Frustrated O(6) quantum rotors on the hyperkagome lattice

Each site of the infinite hyperkagome lattice (corner-sharing triangles in three dimensions) has a unit vector n with 6 components, whose squared angular momentum L² has levels l(l + 4). A site has 4 neighbours.
H = ½ Σ L_i² + 40 Σ_⟨ij⟩ n_i·n_j.
Bound the ground-state energy per site, e.

Bounds are rounded outwards (lower ones down, upper ones up). Gaps come from the printed bounds.

Write the coupling as −80n·γn, where the matrix γ has −1/4 on bonds. Since (Σ n)² ≥ 0 on each triangle, −1 ≤ γ ≤ 1/2, and dropping L² gives e ≥ −40. Next give each bond the share |γ_ij| of its ends' kinetic energy. Its ground state is rotation invariant, and there it is |γ_ij| times the pendulum L² − 160 cos θ, with cos θ = −n_i·n_j, which is tridiagonal on the zonal harmonics C_l, since cos θ C_l = ((l + 4)C_(l+1) + l C_(l−1))/(2l + 4). Its off-diagonal entries are negative, so putting any positive numbers in place of the C_l bounds it by the least ratio of a row's value to its C_l. Successive ratios C_l/C_(l−1) = 0.741, 0.663, 0.592, 0.529, 0.474, 0.426, 0.384, 0.349, 0.33, 0.402, 1, 1, … give at least −119.4. The shares add up to ½ per site, so e ≥ −59.700.

Completing a square gives L_i² ≥ div F_i − F_i² for any tangent field F_i. For a matrix B = b(γ), let F_i be the part of (Bn)_i tangent to the sphere, and s = n_i·(Bn)_i. Then L_i² ≥ 5(B_ii − s) + s² − (Bn)_i², and s² − 5s ≥ −25/4. What is left of H is a quadratic form in unit vectors, which its extreme eigenvalue bounds, so
e ≥ (5/2) tr b − 25/8 − ½ max(b² + 160γ),
with the trace taken per site and the maximum over −1 ≤ γ ≤ 1/2. Closed walks give tr γ² = 4/4² = 1/4, tr γ³ = −4/4³ = −1/16, tr γ⁴ = 28/4⁴, tr γ⁵ = −60/4⁵ and tr γ⁶ = 260/4⁶, while tr γ = 0.
b = 6.37 − 9.22γ has tr b = 6.37 and b² + 160γ = 40.5769 + 42.5372γ + 85.0084γ² ≤ 83.098, so e ≥ −28.749.
b = 8.32 − 11.33γ − 5.04γ² has tr b = 7.06 and b² + 160γ = 69.2224 − 28.5312γ + 44.5033γ² + 114.2064γ³ + 25.4016γ⁴ ≤ 81.947, so e ≥ −26.449.
b = 8.86 − 10.34γ − 7.7γ² − 4.04γ³ has tr b = 7.1875 and b² + 160γ = 78.4996 − 23.2248γ − 29.5284γ² + 87.6472γ³ + 142.8372γ⁴ + 62.216γ⁵ + 16.3216γ⁶ ≤ 81.593, so e ≥ −25.953.
The spherical model's b = √(81.06 − 160γ) has tr b ≥ 7.2791 by Gauss quadrature, so e ≥ −25.458.

From above, independent rotors with |ψ|² = exp(κ cos θ), about axes that sum to zero on each triangle, have ⟨cos θ⟩ = m(κ) = I₃(κ)/I₂(κ) and energy (5/8)κm − 40m². At κ = 16, m = 0.85155 and e ≤ −20.489. If |ψ|² is the distribution of the directions of correlated Gaussian vectors, the bound is only −20.288.

The table collects the lower bounds, by the degree of b. Gaps to −20.489 are relative to the best trial state's zero-point energy, −20.489 + 40 = 19.511.
method | e ≥ | gap | seconds
single bonds | −59.700 | 201% | –
degree 1 | −28.749 | 42% | 0.003
degree 2 | −26.449 | 31% | 0.007
degree 3 | −25.953 | 28% | 0.006
degree 5 | −25.567 | 26% | 0.02
degree 8 | −25.449 | 25% | 0.08
square root | −25.458 | 25% | 0.06
So −25.449 ≤ e ≤ −20.489. Second-order perturbation theory gives −(2 × 1600)/30 ≈ −106.667, below the proved floor.

With N components, the coupling scaled as N(N − 1), and the better lower bound's gap relative to the size of the upper bound:
N | factor | e ≥ (bonds) | e ≥ (square root) | e ≤ | state | gap
2 | 1/15 | −4.22 | −1.89 | −1.57 | product | 20%
3 | 0.2 | −12.26 | −5.36 | −4.38 | product | 22%
5 | 2/3 | −40.00 | −17.14 | −13.84 | product | 24%
9 | 2.4 | −142.10 | −60.16 | −49.86 | Gaussian | 21%
16 | 8 | −470.40 | −197.91 | −171.09 | Gaussian | 16%
32 | 496/15 | −1935.20 | −811.24 | −719.46 | Gaussian | 13%